Bazley's bounds for two particles on a sphere, with dipolar repulsion

Two spin-½ fermions on the surface of a sphere in ℝ³ have H = −½(∇₁² + ∇₂²) + V, with V = 5/r³ along the chord r, for unit radius. E is the lowest level of symmetry ³Dᵉ, whose states are functions of r times x₁y₁ − x₂y₂.

Bounds are rounded outwards (lower ones down, upper ones up); a tiny safety margin can shift even round values. Gaps come from the printed numbers.

Write the state as f(r) times the free state with orbital momenta 0 and 2. On f, H = 3 + K + V, and means ⟨…⟩ have the weight r³(4 − r²) on [0, 2]. Here Krᵏ = ¼k(k + 6) rᵏ − k(k + 2) rᵏ⁻², so Kr² = −8 + 4r² and Kr⁴ = −24r² + 10r⁴. ⟨Krᵏ⟩ = 0 and ⟨r⟩ = 48/35 give ⟨r⁻³⟩ = 1, ⟨r⁻¹⟩ = 4/5, ⟨r²⟩ = 2, ⟨r³⟩ = 64/21, ⟨r⁴⟩ = 24/5, ⟨r⁵⟩ = 256/33, ⟨r⁶⟩ = 64/5, ⟨r⁷⟩ = 3072/143, ⟨r⁸⟩ = 256/7, ⟨r⁹⟩ = 4096/65 and ⟨r¹¹⟩ = 16384/85.

K has eigenfunctions f₀ = 1, f₁ = 1 − (1/2)r² and f₂ = 1 − (5/4)r² + (5/16)r⁴, at 0, 4 and 10, and ⟨f₁²⟩ = ⟨1 − r² + (1/4)r⁴⟩ = 1 − 2 + 6/5 = 1/5 and ⟨f₂²⟩ = ⟨1 − (5/2)r² + (35/16)r⁴ − (25/32)r⁶ + (25/256)r⁸⟩ = 1 − 5 + 21/2 − 10 + 25/7 = 1/14. If P projects on the first n, Schwarz's inequality gives Bazley's V ≥ P(PV⁻¹P)⁻¹P. K plus this smaller operator is an n × n matrix with all other levels untouched, so its levels are lower bounds. V⁻¹ = r³/5 needs
⟨f₀|r³|f₀⟩ = ⟨r³⟩ = 64/21
⟨f₀|r³|f₁⟩ = ⟨r³ − (1/2)r⁵⟩ = 64/21 − 128/33 = −64/77
⟨f₁|r³|f₁⟩ = ⟨r³ − r⁵ + (1/4)r⁷⟩ = 64/21 − 256/33 + 768/143 = 1984/3003
⟨f₀|r³|f₂⟩ = ⟨r³ − (5/4)r⁵ + (5/16)r⁷⟩ = 64/21 − 320/33 + 960/143 = 64/1001
⟨f₁|r³|f₂⟩ = ⟨r³ − (7/4)r⁵ + (15/16)r⁷ − (5/32)r⁹⟩ = 64/21 − 448/33 + 2880/143 − 128/13 = −64/273
⟨f₂|r³|f₂⟩ = ⟨r³ − (5/2)r⁵ + (35/16)r⁷ − (25/32)r⁹ + (25/256)r¹¹⟩ = 64/21 − 640/33 + 6720/143 − 640/13 + 320/17 = 12224/51051.
Normalized, V⁻¹ ≈ [[0.6095, −0.3717, 0.04785], [−0.3717, 0.6607, −0.3923], [0.04785, −0.3923, 0.6705]], which is inverted before rounding.
n = 1 gives the level 5/(64/21) ≈ 1.641 < 4, so E − 3 ≥ 1.640.
For n = 2, inverting and adding K gives [[2.4976, 1.4052], [1.4052, 6.3042]], with lowest eigenvalue 4.4009 − √(1.9033² + 1.4052²) ≈ 2.035 < 10, so E − 3 ≥ 2.035.
For n = 3, inverting and adding K gives [[3.0112, 2.4005, 1.1897], [2.4005, 8.2331, 2.3055], [1.1897, 2.3055, 12.7556]], with lowest eigenvalue 2.068 < 18, so E − 3 ≥ 2.067.

From above, ⟨1/r³ − (1/2)/r⟩ = 1 − 2/5 = 3/5 and ⟨1/r³ − 1/r + (1/4)r⟩ = 1 − 4/5 + 12/35 = 19/35 give the Ritz matrix [[5.000, 6.708], [6.708, 17.571]], with lowest eigenvalue 11.2855 − √(6.2855² + 6.708²) ≈ 2.093. Here are the bounds on E − 3, with gaps relative to V's shift of this level, about 2.07.
n | lower | upper | gap
1 | 1.640 | 5.001 | 162%
2 | 2.035 | 2.093 | 2.8%
4 | 2.07128 | 2.07226 | 0.047%
8 | 2.07165 | 2.07186 | 0.010%
16 | 2.0717201 | 2.0717230 | 0.00014%
32 | 2.0717220605 | 2.0717220647 | 2.0×10⁻⁷%
Altogether 5.0717220605 ≤ E ≤ 5.0717220647.